Proving Temple's hypothesis for ¹A₁, ³B₂ and ¹B₂ in two electrons on charges 1, 1, 1 and 1/2 (60° rhombus, R = 2 bohr)

Two electrons move in the continuum around fixed point charges: X(1), X(2), X(3) and X(4) go round a rhombus of side R, whose angle at X(1) is 60°, where R = 2. In atomic units Ĥ = h₁ + h₂ + 1/r₁₂, with h = −∇²/2 − 1/r_X(1) − 1/r_X(2) − 1/r_X(3) − (1/2)/r_X(4). Energies omit the Coulomb energy among the centres, 3·(1/2)/2 + 2·1/2 + 1/3.464 ≈ 2.039. The point group is C2v, with X(1) at (0, 1.73, −0.14), X(2) at (0, 0, 0.86), X(3) at (0, −1.73, −0.14) and X(4) at (0, 0, −1.14). In each of the sectors ¹A₁ (totally symmetric), ³B₂ (transforming like y) and ¹B₂, the levels are E₀ ≤ E₁ ≤ …, with each multiplet counted once. How much repulsion must a bound on E₁ keep for Temple's inequality to bound E₀?

Bounds are rounded outwards (lower ones and ρ down, upper ones up). Gaps and widths come from the printed numbers, and the gaps are rounded up.

For a normalized ψ of K symmetrized correlated Gaussians, λ = ⟨Ĥ⟩ is an upper bound and r = (Ĥ − λ)ψ is the residual. If λ < ρ ≤ E₁, then (Ĥ − E₀)(Ĥ − ρ) ≥ 0, which gives Temple's E₀ ≥ λ − ‖r‖²/(ρ − λ). Even with half its kinetic energy, h is certified to stay above −2.4. So with T the electrons' kinetic energy and any s > 0, Ĥ + c ≥ (T + s)/2 for c = 4.8 + s/2. Dividing the product by Ĥ + c discounts the residual's short wavelengths, and gives the weighted bound E₀ ≥ λ − μ(ρ + c)/(ρ − λ) for a certified μ ≥ 2⟨r|(T + s)⁻¹|r⟩. Both norms are rounded up far enough to cover the rounding of λ.

The states of h below −0.323 are counted by the eigenvalues above 1 of its Birman–Schwinger kernel. Expanding that in 1540 Sturmians, with a bound on the rest, shows that eigenvalue number 29 is at most 0.97, so there are only 28: 12×a₁ + 7×b₂ + 6×b₁ + 3×a₂. Gaussian orbitals |i⟩ approximate those, and 2×b₁ + 4×a₁ + 3×b₂ + a₂ more allow for correlation. Bounds on their residuals prove h ≥ Σ eᵢ|i⟩⟨i| − 0.323(1 − P), where P projects on all 38. These are the main ones used below, with their radius about the centre of charge, their mean inverse distance from each kind of centre (which shows where they sit) and their e:

orbital | √⟨r²⟩ | ⟨1/r_X(1)⟩ | ⟨1/r_X(2)⟩ | ⟨1/r_X(4)⟩ | e
1a₁ | 1.53 | 0.61 | 0.93 | 0.64 | −1.8527
1b₂ | 2.11 | 0.76 | 0.51 | 0.49 | −1.4127
2a₁ | 2.10 | 0.49 | 0.78 | 0.61 | −1.1844
3a₁ | 2.6 | 0.56 | 0.48 | 0.58 | −0.9325
4a₁ | 3.5 | 0.35 | 0.37 | 0.35 | −0.7495
2b₂ | 3.3 | 0.37 | 0.37 | 0.35 | −0.6806
3b₂ | 4.5 | 0.31 | 0.27 | 0.27 | −0.6050
6a₁ | 4.6 | 0.26 | 0.33 | 0.33 | −0.5671
4b₂ | 4.8 | 0.27 | 0.26 | 0.26 | −0.4193

Without repulsion a configuration has its bare energy, the sum of its e. A state with an electron outside P is only known to lie above −1.8527 − 0.323 = −2.1757, a ceiling on every bound from these orbitals. Bazley's projection restores part of the repulsion: by Cauchy–Schwarz, 1/r₁₂ is at least the operator that is (Q r₁₂ Q)⁻¹ on a set Q of configurations and 0 elsewhere, so that replacement lowers every level. A bound is set either by an eigenvalue of the matrix inside Q or by something left outside. Q starts from the lowest two configurations. Each later step adds the lowest one outside if that holds the bound down, and otherwise the one that gains most at that step. The first few give a certificate: with their bare energies D on a diagonal and a rounded matrix M ≥ Q r₁₂ Q, completing squares in D + M⁻¹ − x leaves as many negative ones as there are eigenvalues below x. That is done with the exact M⁻¹ and shown rounded, without terms under 0.0005, and rounding M and x can leave it a little below the table's row for the same configurations. The conclusions use each table's last row, and not these short certificates. Each table also shows how far below λ the two bounds on E₀ fall with that ρ, rounded up.

¹A₁ has 16·17/2 (a₁⊗a₁) + 10·11/2 (b₂⊗b₂) + 8·9/2 (b₁⊗b₁) + 4·5/2 (a₂⊗a₂) = 237 configurations. With K = 256 (56 s), λ = −3.1253675, ‖r‖² = 0.00959, s = 1, c = 5.3 and μ = 3.03×10⁻⁶.

added to Q | its bare energy | ρ set by | ρ | ρ − λ | Temple gap | weighted gap
nothing |  | 1a₁ 2a₁ | −3.038 | 0.0873675 | 0.110 | 0.0000785
(1a₁)² | −1.8527 − 1.8527 = −3.7054 | 1a₁ 2a₁ | −3.038 | 0.0873675 | 0.110 | 0.0000785
1a₁ 2a₁ | −1.8527 − 1.1844 = −3.0371 | (1b₂)² | −2.826 | 0.2993675 | 0.0321 | 0.0000251
(1b₂)² | −1.4127 − 1.4127 = −2.8254 | 1a₁ 3a₁ | −2.786 | 0.3393675 | 0.0283 | 0.0000225
1a₁ 3a₁ | −1.8527 − 0.9325 = −2.7852 | 1a₁ 4a₁ | −2.603 | 0.5223675 | 0.0184 | 0.0000157
1a₁ 4a₁ | −1.8527 − 0.7495 = −2.6022 | Q's matrix | −2.562 | 0.5633675 | 0.0171 | 0.0000148
1a₁ 6a₁ | −1.8527 − 0.5671 = −2.4198 | Q's matrix | −2.556 | 0.5693675 | 0.0169 | 0.0000147
all 237 |  | Q's matrix | −2.521 | 0.6043675 | 0.0159 | 0.0000140

Dropping the repulsion already gives ρ > λ. For the first three, with x = −2.562:

rows of M | rows of M⁻¹, to four decimals | diagonal of D + M⁻¹ − x
1.962  −0.247  −0.437 | 0.5340  0.0491  0.0814 | −0.6094
−0.247  2.108  0.348 | 0.0491  0.4894  −0.0560 | 0.0143
−0.437  0.348  2.658 | 0.0814  −0.0560  0.3969 | 0.1335

The quadratic form is about −0.609(v₁ − 0.081v₂ − 0.134v₃)² + 0.144(v₃ − 0.342v₂)² + 0.0013v₂². Outside Q nothing is below 1a₁ 3a₁ at −2.7852, so E₁ ≥ −2.7852.

³B₂ has 16·10 (a₁⊗b₂) + 8·4 (b₁⊗a₂) = 192 configurations. With K = 256 (55 s), λ = −2.88116812, ‖r‖² = 0.00845, s = 1, c = 5.3 and μ = 1.91×10⁻⁶.

added to Q | its bare energy | ρ set by | ρ | ρ − λ | Temple gap | weighted gap
nothing |  | 1b₂ 2a₁ | −2.598 | 0.28316812 | 0.0299 | 0.00001823
1a₁ 1b₂ | −1.8527 − 1.4127 = −3.2654 | 1b₂ 2a₁ | −2.598 | 0.28316812 | 0.0299 | 0.00001823
1b₂ 2a₁ | −1.4127 − 1.1844 = −2.5971 | 1a₁ 2b₂ | −2.534 | 0.34716812 | 0.0244 | 0.00001522
1a₁ 2b₂ | −1.8527 − 0.6806 = −2.5333 | 1a₁ 3b₂ | −2.458 | 0.42316812 | 0.0200 | 0.00001283
1a₁ 3b₂ | −1.8527 − 0.6050 = −2.4577 | 1b₂ 3a₁ | −2.346 | 0.53516812 | 0.0158 | 0.00001055
1b₂ 3a₁ | −1.4127 − 0.9325 = −2.3452 | 1a₁ 4b₂ | −2.272 | 0.60916812 | 0.0139 | 0.00000950
1a₁ 4b₂ | −1.8527 − 0.4193 = −2.2720 | Q's matrix | −2.256 | 0.62516812 | 0.0136 | 0.00000930
all 192 |  | Q's matrix | −2.237 | 0.64416812 | 0.0132 | 0.00000909

Dropping the repulsion already gives ρ > λ. For the first three, with x = −2.258:

rows of M | rows of M⁻¹, to four decimals | diagonal of D + M⁻¹ − x
2.85  −0.28  0.03 | 0.3542  0.0337  −0.0022 | −0.6532
−0.28  2.94  −0.09 | 0.0337  0.3436  0.0087 | 0.0045
0.03  −0.09  3.44 | −0.0022  0.0087  0.2909 | 0.0156

The quadratic form is about −0.653(v₁ − 0.052v₂ + 0.003v₃)² + 0.0157(v₃ + 0.548v₂)² + 0.0015v₂². Outside Q nothing is below 1a₁ 3b₂ at −2.4577, so E₁ ≥ −2.4577.

¹B₂ has 16·10 (a₁⊗b₂) + 8·4 (b₁⊗a₂) = 192 configurations. With K = 256 (56 s), λ = −2.6878371, ‖r‖² = 0.0115, s = 1, c = 5.3 and μ = 3.40×10⁻⁶.

added to Q | its bare energy | ρ set by | ρ | ρ − λ | Temple gap | weighted gap
nothing |  | 1b₂ 2a₁ | −2.598 | 0.0898371 | 0.129 | 0.0001023
1a₁ 1b₂ | −1.8527 − 1.4127 = −3.2654 | 1b₂ 2a₁ | −2.598 | 0.0898371 | 0.129 | 0.0001023
1b₂ 2a₁ | −1.4127 − 1.1844 = −2.5971 | 1a₁ 2b₂ | −2.534 | 0.1538371 | 0.0748 | 0.0000612
1a₁ 2b₂ | −1.8527 − 0.6806 = −2.5333 | 1a₁ 3b₂ | −2.458 | 0.2298371 | 0.0501 | 0.0000421
1a₁ 3b₂ | −1.8527 − 0.6050 = −2.4577 | 1b₂ 3a₁ | −2.346 | 0.3418371 | 0.0337 | 0.0000294
1b₂ 3a₁ | −1.4127 − 0.9325 = −2.3452 | 1a₁ 4b₂ | −2.272 | 0.4158371 | 0.0277 | 0.0000248
1a₁ 4b₂ | −1.8527 − 0.4193 = −2.2720 | Q's matrix | −2.272 | 0.4158371 | 0.0277 | 0.0000248
all 192 |  | Q's matrix | −2.258 | 0.4298371 | 0.0268 | 0.0000241

Dropping the repulsion already gives ρ > λ. For the first three, with x = −2.272:

rows of M | rows of M⁻¹, to four decimals | diagonal of D + M⁻¹ − x
1.967  −0.211  0.086 | 0.5130  0.0404  −0.0072 | −0.4804
−0.211  2.595  −0.490 | 0.0404  0.3994  0.0568 | 0.0743
0.086  −0.490  3.385 | −0.0072  0.0568  0.3038 | 0.0425

The quadratic form is about −0.480(v₁ − 0.084v₂ + 0.015v₃)² + 0.0777(v₂ + 0.724v₃)² + 0.0020v₃². Outside Q nothing is below 1a₁ 3b₂ at −2.4577, so E₁ ≥ −2.4577.

Below, E₀ is enclosed by λ and the smallest gap. Separate Ritz calculations bound E₁ from above. The width of E₀'s enclosure is given relative to the ionization energy (the ion's ground energy, from a separate trial function, less this level's upper bound: −1.851 + 3.125 = 1.274 for ¹A₁, −1.851 + 2.881 = 1.030 for ³B₂, −1.851 + 2.687 = 0.836 for ¹B₂).

sector | leading configurations of E₀ → E₁ (uncertified) | E₀ | width | E₁ | E₁ − E₀
¹A₁ | (1a₁)² (92%) → 1a₁ 2a₁ (73%) | [−3.1253815, −3.1253675] | 0.0011% | [−2.521, −2.500] | [0.604, 0.626]
³B₂ | 1a₁ 1b₂ (98%) → 1a₁ 2b₂ (59%) | [−2.88117721, −2.88116812] | 0.00088% | [−2.237, −2.230] | [0.644, 0.652]
¹B₂ | 1a₁ 1b₂ (92%) → 1a₁ 2b₂ (62%) | [−2.6878612, −2.6878371] | 0.0029% | [−2.258, −2.252] | [0.429, 0.436]

The second Ritz value of ψ's Gaussians, −2.497 in ¹A₁, −2.219 in ³B₂ and −2.218 in ¹B₂, is above E₁ and would be a false ρ. The lowest triplet is ³B₂, as the same methods give ³A₁ ≥ −2.6373, ³B₁ ≥ −2.4520 and ³A₂ ≥ −2.2144.